Testing six moments of three qubits

X, Y, Z are Pauli matrices. Does any state have these means?
  (a) ⟨Z₃⟩ = −0.8, ⟨X₁Z₃⟩ = −0.4, ⟨X₂X₃⟩ = 0.4, ⟨Y₁Y₃⟩ = −0.6, ⟨X₁X₂X₃⟩ = 0, ⟨Z₁X₂Z₃⟩ = −0.4
  (b) ⟨Z₃⟩ = 0.4, ⟨X₁Z₃⟩ = 0.6, ⟨X₂X₃⟩ = 0, ⟨Y₁Y₃⟩ = −0.8, ⟨X₁X₂X₃⟩ = −0.4, ⟨Z₁X₂Z₃⟩ = 0
  (c) ⟨Z₃⟩ = −0.7, ⟨X₁Z₃⟩ = −0.1, ⟨X₂X₃⟩ = 0.4, ⟨Y₁Y₃⟩ = −0.6, ⟨X₁X₂X₃⟩ = 0.6, ⟨Z₁X₂Z₃⟩ = 0.2
  (d) ⟨Z₃⟩ = −0.2, ⟨X₁Z₃⟩ = −0.4, ⟨X₂X₃⟩ = 0.3, ⟨Y₁Y₃⟩ = 0.9, ⟨X₁X₂X₃⟩ = −0.9, ⟨Z₁X₂Z₃⟩ = 0.9

(a) For A = x₁ + x₂·iY₁X₂ + x₃·X₂X₃ + x₄·X₁Z₃ + x₅·iX₂Y₃ with real x, every state has ⟨A†A⟩ = xᵀMx ≥ 0. Here Mᵢⱼ is the real part of ⟨Oᵢ†Oⱼ⟩, for the operators O in A:
  M₁₁ = 1; M₁₂ = 0; M₁₃ = ⟨X₂X₃⟩; M₁₄ = ⟨X₁Z₃⟩; M₁₅ = 0
  M₂₂ = 1; M₂₃ = 0; M₂₄ = −⟨Z₁X₂Z₃⟩; M₂₅ = ⟨Y₁Y₃⟩
  M₃₃ = 1; M₃₄ = 0; M₃₅ = −⟨Z₃⟩
  M₄₄ = 1; M₄₅ = ⟨X₁X₂X₃⟩
  M₅₅ = 1
With the given numbers, M = [[1, 0, 0.4, −0.4, 0], [0, 1, 0, 0.4, −0.6], [0.4, 0, 1, 0, 0.8], [−0.4, 0.4, 0, 1, 0], [0, −0.6, 0.8, 0, 1]]. No principal 2 × 2 minor is negative. Completing squares,
  5xᵀMx = (1/5)(5x₁ + 2x₃ − 2x₄)² + (1/5)(5x₂ + 2x₄ − 3x₅)² + (1/20)(10x₃ + 3x₄ + 8x₅)² + (1/1180)(−14x₃ + 59x₄)² − (57/59)x₃².

The squared forms are independent, so a negative coefficient makes xᵀMx negative for some x, and no state has these means. For example, A = 1 + iY₁X₂ − 2X₂X₃ + 2iX₂Y₃ demands 10 − 4⟨X₂X₃⟩ + 4⟨Y₁Y₃⟩ + 8⟨Z₃⟩ ≥ 0, but 10 − 4·0.4 + 4·(−0.6) + 8·(−0.8) = −0.4.

(b) With the given numbers, M = [[1, 0, 0, 0.6, 0], [0, 1, 0, 0, −0.8], [0, 0, 1, 0, −0.4], [0.6, 0, 0, 1, −0.4], [0, −0.8, −0.4, −0.4, 1]]. Completing squares,
  5xᵀMx = (1/5)(5x₁ + 3x₄)² + (1/5)(5x₂ − 4x₅)² + (1/5)(5x₃ − 2x₅)² + (−2x₄ + x₅)² − (4/5)x₄².

No state has these means: A = 1 − 2iY₁X₂ − X₂X₃ − 2X₁Z₃ − 3iX₂Y₃ demands 19 − 2⟨X₂X₃⟩ − 4⟨X₁Z₃⟩ − 8⟨Z₁X₂Z₃⟩ + 12⟨Y₁Y₃⟩ − 6⟨Z₃⟩ + 12⟨X₁X₂X₃⟩ ≥ 0, but 19 − 4·0.6 + 12·(−0.8) − 6·0.4 + 12·(−0.4) = −0.2.

(c) With the given numbers, M = [[1, 0, 0.4, −0.1, 0], [0, 1, 0, −0.2, −0.6], [0.4, 0, 1, 0, 0.7], [−0.1, −0.2, 0, 1, 0.6], [0, −0.6, 0.7, 0.6, 1]]. Completing squares,
  10xᵀMx = (2/5)(5x₂ − x₄ − 3x₅)² + (1/10)(10x₁ + 4x₃ − x₄)² + (1/160)(35x₃ + 24x₄ + 32x₅)² + (1/2360)(−97x₃ + 118x₄)² − (6123/1888)x₃².

No state has these means: A = iY₁X₂ − X₂X₃ − X₁Z₃ + 2iX₂Y₃ demands 7 + 2⟨Z₁X₂Z₃⟩ + 4⟨Y₁Y₃⟩ + 4⟨Z₃⟩ − 4⟨X₁X₂X₃⟩ ≥ 0, but 7 + 2·0.2 + 4·(−0.6) + 4·(−0.7) − 4·0.6 = −0.2.

(d) With the given numbers, M = [[1, 0, 0.3, −0.4, 0], [0, 1, 0, −0.9, 0.9], [0.3, 0, 1, 0, 0.2], [−0.4, −0.9, 0, 1, −0.9], [0, 0.9, 0.2, −0.9, 1]]. Completing squares,
  10xᵀMx = (1/10)(10x₁ + 3x₃ − 4x₄)² + (1/10)(10x₂ − 9x₄ + 9x₅)² + (3/10)(4x₃ + x₄ − 3x₅)² + (1/430)(43x₃ + 56x₅)² − (348/43)x₅².

No state has these means: A = 1 + iY₁X₂ − X₂X₃ + 3X₁Z₃ + 2iX₂Y₃ demands 16 − 2⟨X₂X₃⟩ + 6⟨X₁Z₃⟩ − 6⟨Z₁X₂Z₃⟩ + 4⟨Y₁Y₃⟩ + 4⟨Z₃⟩ + 12⟨X₁X₂X₃⟩ ≥ 0, but 16 − 2·0.3 + 6·(−0.4) − 6·0.9 + 4·0.9 + 4·(−0.2) + 12·(−0.9) = −0.4.